Uncertainty principles compared for a Coulomb-plus-linear potential in three dimensions

(a) A particle in three dimensions has H = −∇² + V with V = r/2 − 4/r (ħ²/2m = 1). E₀ is its lowest energy with angular momentum ℓ = 2. Find which inequalities for the kinetic energy T bound E₀, and how well.
(b) As in (a), with V = r/2 − 6/r.
(c) As in (a), with V = r/2 − 10/r.

Bounds are rounded outwards (lower ones down, upper ones up). Gaps and percentages come from the rounded numbers as printed.

(a) Writing ψ = r²Yf(r), with Y a spherical harmonic, makes f a radial function in 7 dimensions, with ∇²f = f″ + 6f′/r and weight r⁶.

The radial field r^q has divergence (q + 6)r^(q − 1), so Cauchy–Schwarz gives 4T⟨r^(2q)⟩ ≥ (q + 6)²⟨r^(q − 1)⟩². The power means ⟨r^k⟩^(1/k) grow with k.

Hardy, q = −1. T ≥ (25/4)⟨1/r²⟩, so H ≥ U = r/2 − 4/r + 25/(4r²), and
  r²(U − 14/25) = r³/2 − 14r²/25 − 4r + 25/4 = (1/2)r(r − 2)² + (36/25)(r − 25/12)² ≥ 0
gives E₀ ≥ 14/25 = 0.56.

Coulomb, q = 0. With s = 1/⟨1/r⟩, T ≥ 9/s², while ⟨r⟩ ≥ s and ⟨1/r⟩ = 1/s. So ⟨H⟩ ≥ F = s/2 − 4/s + 9/s², and
  s²(F − 43/40) = s³/2 − 43s²/40 − 4s + 9 = (s − 5/2)²(s/2 + 57/40) + 3/32 ≥ 0
gives E₀ ≥ 43/40 = 1.075.

Heisenberg, q = 1. With s = √⟨r²⟩, T ≥ 49/(4s²). But ⟨r⟩ ≤ s and ⟨1/r⟩ ≥ 1/s point the wrong way for r/2 and −4/r, so the minimum of s/2 − 4/s + 49/(4s²), about 1.527, is not shown to be a bound. Numerically it lies above E₀.

Sharing T. A share α holds off the attraction, as αT − 4⟨1/r⟩ ≥ −4/(9α) by q = 0, and the rest uses q = 1/2, with s = ⟨r⟩ and T ≥ 169/(16s²). The best share is near 0.55. For α = 7/12 the rest is at least F = s/2 + 845/(192s²), and
  s²(F − 39/20) = s³/2 − 39s²/20 + 845/192 = (s − 13/5)²(s/2 + 13/20) + 169/24000 ≥ 0
gives E₀ ≥ −16/21 + 39/20 = 499/420 > 1.188.

Upper bound. The mean energy of any trial state is at least E₀. Take f = φ = r e^(−5r/3), so that f′/φ = 1/r − 5/3. Averaging over the normalized φ², ⟨rⁿ⁺¹⟩/⟨rⁿ⟩ = 3(n + 9)/10, so ⟨1/r²⟩ = 25/126, ⟨1/r⟩ = 5/12 and ⟨r⟩ = 27/10. Then
  kinetic = ⟨25/9 − 10/(3r) + 1/r²⟩ = 25/9 − 25/18 + 25/126 = 100/63
  potential = ⟨r/2 − 4/r⟩ = 27/20 − 5/3 = −19/60
and E₀ ≤ 100/63 − 19/60 = 1601/1260 < 1.271.

So 1.188 ≤ E₀ ≤ 1.271, a gap of 5.5% of the kinetic energy (1.50). Numerically (uncertified) E₀ ≈ 1.2641. On the same scale the lower bounds 0.560, 1.075 and 1.188 miss it by 47%, 13% and 5.1%, and the upper by 0.46%.

(b) Hardy, q = −1. T ≥ (25/4)⟨1/r²⟩, so H ≥ U = r/2 − 6/r + 25/(4r²), and
  r²(U + 13/25) = r³/2 + 13r²/25 − 6r + 25/4 = (r − 5/3)²(r/2 + 23/12) + (27/100)(r − 50/27)² ≥ 0
gives E₀ ≥ −13/25 = −0.52.

Coulomb, q = 0. With s = 1/⟨1/r⟩, T ≥ 9/s², while ⟨r⟩ ≥ s and ⟨1/r⟩ = 1/s. So ⟨H⟩ ≥ F = s/2 − 6/s + 9/s², and
  s²(F − 11/50) = s³/2 − 11s²/50 − 6s + 9 = (s − 2)²(s/2 + 1/6) + (121/75)(s − 25/11)² ≥ 0
gives E₀ ≥ 11/50 = 0.22.

Heisenberg, q = 1. With s = √⟨r²⟩, T ≥ 49/(4s²). But ⟨r⟩ ≤ s and ⟨1/r⟩ ≥ 1/s point the wrong way for r/2 and −6/r, so the minimum of s/2 − 6/s + 49/(4s²), about 0.8044, is not shown to be a bound. Numerically it lies above E₀.

Sharing T. A share α holds off the attraction, as αT − 6⟨1/r⟩ ≥ −1/α by q = 0, and the rest uses q = 1/2, with s = ⟨r⟩ and T ≥ 169/(16s²). The best share is near 0.71. For α = 7/10 the rest is at least F = s/2 + 507/(160s²), and
  s²(F − 437/250) = s³/2 − 437s²/250 + 507/160 = (1/2)s(s − 23/10)² + (69/125)(s − 115/48)² + 1/3840 ≥ 0
gives E₀ ≥ −10/7 + 437/250 = 559/1750 > 0.3194.

Upper bound. Take f = φ = r^(3/4) e^(−7r/4), so that f′/φ = 3/(4r) − 7/4. Averaging over the normalized φ², ⟨rⁿ⁺¹⟩/⟨rⁿ⟩ = (2n + 17)/7, so ⟨1/r²⟩ = 49/195, ⟨1/r⟩ = 7/15 and ⟨r⟩ = 17/7. Then
  kinetic = ⟨49/16 − 21/(8r) + 9/(16r²)⟩ = 49/16 − 49/40 + 147/1040 = 1029/520
  potential = ⟨r/2 − 6/r⟩ = 17/14 − 14/5 = −111/70
and E₀ ≤ 1029/520 − 111/70 = 1431/3640 < 0.3932.

So 0.3194 ≤ E₀ ≤ 0.3932, a gap of 3.7% of the kinetic energy (2.02). Numerically (uncertified) E₀ ≈ 0.38902. On the same scale the lower bounds −0.5200, 0.2200 and 0.3194 miss it by 45%, 8.4% and 3.4%, and the upper by 0.21%.

(c) Hardy, q = −1. T ≥ (25/4)⟨1/r²⟩, so H ≥ U = r/2 − 10/r + 25/(4r²), and
  r²(U + 17/5) = r³/2 + 17r²/5 − 10r + 25/4 = (r − 6/5)²(r/2 + 51/25) + (64/25)(r − 91/80)² ≥ 0
gives E₀ ≥ −17/5 = −3.4.

Coulomb, q = 0. With s = 1/⟨1/r⟩, T ≥ 9/s², while ⟨r⟩ ≥ s and ⟨1/r⟩ = 1/s. So ⟨H⟩ ≥ F = s/2 − 10/s + 9/s², and
  s²(F + 97/50) = s³/2 + 97s²/50 − 10s + 9 = (s − 8/5)²(s/2 + 7/2) + (1/25)(s − 1)² ≥ 0
gives E₀ ≥ −97/50 = −1.94.

Heisenberg, q = 1. With s = √⟨r²⟩, T ≥ 49/(4s²). But ⟨r⟩ ≤ s and ⟨1/r⟩ ≥ 1/s point the wrong way for r/2 and −10/r, so the minimum of s/2 − 10/s + 49/(4s²), about −0.9385, is not shown to be a bound. Numerically it lies above E₀.

Sharing T. A share α holds off the attraction, as αT − 10⟨1/r⟩ ≥ −25/(9α) by q = 0, and the rest uses q = 1/2, with s = ⟨r⟩ and T ≥ 169/(16s²). The best share is near 0.88. For α = 7/8 the rest is at least F = s/2 + 169/(128s²), and
  s²(F − 13/10) = s³/2 − 13s²/10 + 169/128 = (s − 7/4)²(s/2 + 163/384) + (49/1920)(s − 25/28)² ≥ 0
gives E₀ ≥ −200/63 + 13/10 = −1181/630 > −1.8747.

Upper bound. Take f = φ = r^(3/10) e^(−21r/10), so that f′/φ = 3/(10r) − 21/10. Averaging over the normalized φ², ⟨rⁿ⁺¹⟩/⟨rⁿ⟩ = (5n + 38)/21, so ⟨1/r²⟩ = 21/44, ⟨1/r⟩ = 7/11 and ⟨r⟩ = 38/21. Then
  kinetic = ⟨441/100 − 63/(50r) + 9/(100r²)⟩ = 441/100 − 441/550 + 189/4400 = 3213/880
  potential = ⟨r/2 − 10/r⟩ = 19/21 − 70/11 = −1261/231
and E₀ ≤ 3213/880 − 1261/231 = −3037/1680 < −1.8077.

So −1.8747 ≤ E₀ ≤ −1.8077, a gap of 1.9% of the kinetic energy (3.62). Numerically (uncertified) E₀ ≈ −1.80949. On the same scale the lower bounds −3.4000, −1.9400 and −1.8747 miss it by 44%, 3.6% and 1.8%, and the upper by 0.049%.